SU(4) electrons at fillings 2/5, 3/5 and 7/3 of bilayer graphene's N = 2 Landau level, with softened Coulomb repulsion

Electrons with four degenerate flavours on the infinite plane are confined to bilayer graphene's N = 2 Landau level, with ν particles per flux quantum. Lengths are in magnetic lengths ℓ, and energies in e²/ℓ. The Coulomb law is softened over a length 1. The pair potential is v(r) = 1/√(r² + 1), with transform v̂(k) = 2π exp(−k)/k. The level's form factor is F = 1 − (1/2)x + (1/16)x², with x = k². We bound ε, the least interaction energy per particle less the uniform mean field, over all flavour states, in this projected model.

Bounds are rounded outwards: lower ones and their terms down, and upper ones (the trial states' energies) up. Gaps and percentages come from the printed numbers.

The guiding centres Rⱼ have a structure factor s = ⟨|Σⱼ exp(ik·Rⱼ)|²⟩/N ≥ 0, averaged over angles and without the mean density's peak. Write x = k² and [f] = ∫s f exp(−x/2) dx. A particle has on average aₘ = 2ν − 2(−1)ᵐ + [Lₘ] ≥ 0 partners of relative angular momentum m, with Laguerre's Lₘ(x). Swapping a pair's flavours gives −(−1)ᵐ, so the SU(4) generators' structure factor, also nonnegative, has moments [Lₘ]′ = 15/2 − (5/4)aₘ for even m and −15/2 + (3/4)aₘ for odd m. Pairs of holes can't be negative in number either, so aₘ ≥ 20 − 40/ν for odd m and 12 − 24/ν for even m. With U = (1 − (1/2)x + (1/16)x²)² v̂/(4π), ε = ε₀ + [U]/2, where ε₀ = −½∫U exp(−x/2) dx = −0.236780, rounded down. Since s ≥ 0, any W ≤ U has [W] ≤ [U], and any Y ≥ 0 has [Y] ≥ 0. A certificate is a W whose moment the constraints bound from below. Interval arithmetic proves each inequality for all x > 0.

ν = 2/5.
W = 0.007557L₀ + 0.003443L₁ + 0.001585L₂ + 0.000103L₄ + 0.000028L₅ = 0.012716 − 0.007165x + 0.002483x²/2 − 0.000692x³/6 + 0.000243x⁴/24 − 0.000028x⁵/120 ≤ U

x | 0.5 | 1 | 2.6 | 2.7 | 4 | 6.8 | 9.4 | 15
U | 0.2044 | 0.0582 | 0.0009 | 0.0007 | 0 | 0.0034 | 0.0252 | 0.1535
W | 0.0094 | 0.0067 | 0.0009 | 0.0007 | −0.0011 | 0.0034 | 0.0212 | 0.1307

So [W] = 0.011548 − 0.025432ν + 0.007557a₀ + 0.003443a₁ + 0.001585a₂ + 0.000103a₄ + 0.000028a₅, and ε ≥ −0.23678 + 0.00068 = −0.23610.

ν = 3/5. No short certificate was found that gains much.

ν = 7/3. No short certificate was found that gains much.

Upper bounds come from Hartree–Fock states with full flavours and one partly filled. Uniform occupation f of a flavour gives its particles fε₀.

State | ν = 2/5 | ν = 3/5 | ν = 7/3
uniform occupation | −0.0947 | −0.1420 | −0.21422
stripes | −0.2071 (period 4.9) | −0.2170 (period 4.9) | −0.23180 (period 5.1)
triangular Wigner crystal | −0.2166 | −0.2233 (of holes) | −0.23383
triangular crystal of 2-particle bubbles | −0.2138 | −0.2215 (of holes) | −0.23267
triangular crystal of 3-particle bubbles | −0.2026 | −0.2139 (of holes) | −0.22983
triangular crystal of 4-particle bubbles | −0.1863 | −0.2031 (of holes) | −0.22631

Optimized lower bounds follow, first from the pair constraints up to a given m, and last with one group of them left out.

Constraints | ν = 2/5 | ν = 3/5 | ν = 7/3 | Time
s ≥ 0 alone | −0.2368 | −0.2368 | −0.23678 | –
m ≤ 1 | −0.2368 | −0.2368 | −0.23678 | 0.05 s
m ≤ 3 | −0.2362 | −0.2368 | −0.23678 | 0.07 s
m ≤ 5 | −0.2361 | −0.2368 | −0.23678 | 0.07 s
m ≤ 7 | −0.2361 | −0.2368 | −0.23678 | 0.09 s
m ≤ 11 | −0.2361 | −0.2368 | −0.23678 | 0.1 s
m ≤ 15 | −0.2361 | −0.2368 | −0.23678 | 0.2 s
m ≤ 19 | −0.2361 | −0.2368 | −0.23678 | 0.2 s
m ≤ 19 without aₘ ≥ 0 | −0.2368 | −0.2368 | −0.23678 | –
m ≤ 19 without the flavour channel | −0.2361 | −0.2368 | −0.23678 | –
m ≤ 19 without hole pairs | – | – | −0.23678 | –

With gaps relative to the best trial energy:
At ν = 2/5, −0.2361 ≤ ε ≤ −0.2166 (9.0%); at maximal polarization, the pair constraints of the one partly filled flavour give ε ≥ −0.2360.
At ν = 3/5, −0.2368 ≤ ε ≤ −0.2233 (6.0%); at maximal polarization, the pair constraints of the one partly filled flavour give ε ≥ −0.2363.
At ν = 7/3, −0.23678 ≤ ε ≤ −0.23383 (1.3%); at maximal polarization, the pair constraints of the one partly filled flavour give ε ≥ −0.23651.

The first amplitudes at the relaxations' optima are uncertified, and 0 means under 0.0005. They're left out for ν = 3/5 and ν = 7/3.

m | 0 | 1 | 2 | 3 | 4 | 5 | 6 | 7
pseudopotential Vₘ | 0.432 | 0.364 | 0.313 | 0.273 | 0.244 | 0.221 | 0.203 | 0.189
ν = 2/5: aₘ with pair constraints | 0 | 0 | 0 | 2.52 | 0 | 0.98 | 3.58 | 0.08
in the best trial state | 0 | 0.59 | 0 | 2.01 | 0 | 2.12 | 0 | 1.28